Testing the largest local energy for a quadratic-plus-quartic potential in three dimensions

(a) A particle in three dimensions has H = −∇² + V with V = r⁴/2 − r²/4 (ħ²/2m = 1). E₀ is its lowest energy. The ground state has no node, so work among radial states. Here ∇²ψ = ψ″ + 2ψ′/r, with weight r². Let φ > 0 have −φ′/φ = W, where W = −4r². Prove or refute the claim E₀ ≤ sup Hφ/φ.
(b) A particle in three dimensions has H = −∇² + V with V = r⁴/2 − r²/4 (ħ²/2m = 1). E₀ is its lowest energy with angular momentum ℓ = 3. Writing ψ = r³Yf(r), with Y a spherical harmonic, makes f a radial function in 9 dimensions, with ∇²f = f″ + 8f′/r and weight r⁸. Let φ > 0 stand for f and have −φ′/φ = W, where W = −4r². Prove or refute the claim E₀ ≤ sup Hφ/φ.

Bounds are rounded outwards (lower ones down, upper ones up). Gaps and percentages come from the rounded numbers as printed.

(a) The local energy is U = Hφ/φ = V + div W − W², where div W = W′ + 2W/r. Here
  div W = −16r and W² = 16r⁴
  U = −31r⁴/2 − r²/4 − 16r
  −U = 31r⁴/2 + r²/4 + 16r ≥ 0
so sup U ≤ 0. That would bound E₀ if φ were a trial state, but it is not normalizable.

The other half of Barta's inequality, E₀ ≥ inf U, holds for any other W too, and needs no decay. With W = ar, U = r⁴/2 − (a² + 1/4)r² + 3a, and inf U is largest near a = 1.07. For W = r,
  div W = 3 and W² = r²
  U = r⁴/2 − 5r²/4 + 3
  U − 11/5 = r⁴/2 − 5r²/4 + 4/5 = (1/2)(r² − 5/4)² + 3/160 ≥ 0
so E₀ ≥ 11/5 = 2.2. That exceeds 0, so the claim is false.

Upper bound. The state ψ = e^(−ar²/2) has ⟨rⁿ⁺²⟩/⟨rⁿ⟩ = (n + 3)/(2a), and kinetic energy 3a/2. So ⟨H⟩ = 3a/2 + 15/(8a²) − 3/(8a), which has a minimum near a = 1.30, and a = 4/3 gives E₀ ≤ 2 + 135/128 − 9/32 = 355/128 < 2.774.

So 2.200 ≤ E₀ ≤ 2.774, a gap of 21% of the zero-point energy (2.76). Numerically (uncertified) E₀ ≈ 2.7243. On the same scale the lower bound misses it by 19%, and the upper by 1.8%.

(b) The local energy is U = Hφ/φ = V + div W − W², where div W = W′ + 8W/r. Here
  div W = −40r and W² = 16r⁴
  U = −31r⁴/2 − r²/4 − 40r
  −U = 31r⁴/2 + r²/4 + 40r ≥ 0
so sup U ≤ 0. That would bound E₀ if φ were a trial state, but it is not normalizable.

With W = ar, U = r⁴/2 − (a² + 1/4)r² + 9a, and inf U is largest near a = 1.60. For W = 3r/2,
  div W = 27/2 and W² = 9r²/4
  U = r⁴/2 − 5r²/2 + 27/2
  U − 83/8 = r⁴/2 − 5r²/2 + 25/8 = (1/2)(r² − 5/2)² ≥ 0
so E₀ ≥ 83/8 = 10.375. That exceeds 0, so the claim is false.

Upper bound. Take f = χ = r e^(−r²), so that f′/χ = 1/r − 2r. Averaging over the normalized χ², ⟨rⁿ⁺²⟩/⟨rⁿ⟩ = (n + 11)/4, so ⟨1/r²⟩ = 4/9, ⟨r²⟩ = 11/4 and ⟨r⁴⟩ = 143/16. Then
  kinetic = ⟨4r² − 4 + 1/r²⟩ = 11 − 4 + 4/9 = 67/9
  potential = ⟨r⁴/2 − r²/4⟩ = 143/32 − 11/16 = 121/32
and E₀ ≤ 67/9 + 121/32 = 3233/288 < 11.226.

So 10.375 ≤ E₀ ≤ 11.226, a gap of 7.6% of the height above the bottom of the well (11.2). Numerically (uncertified) E₀ ≈ 11.1897. On the same scale the lower bound misses it by 7.3%, and the upper by 0.32%.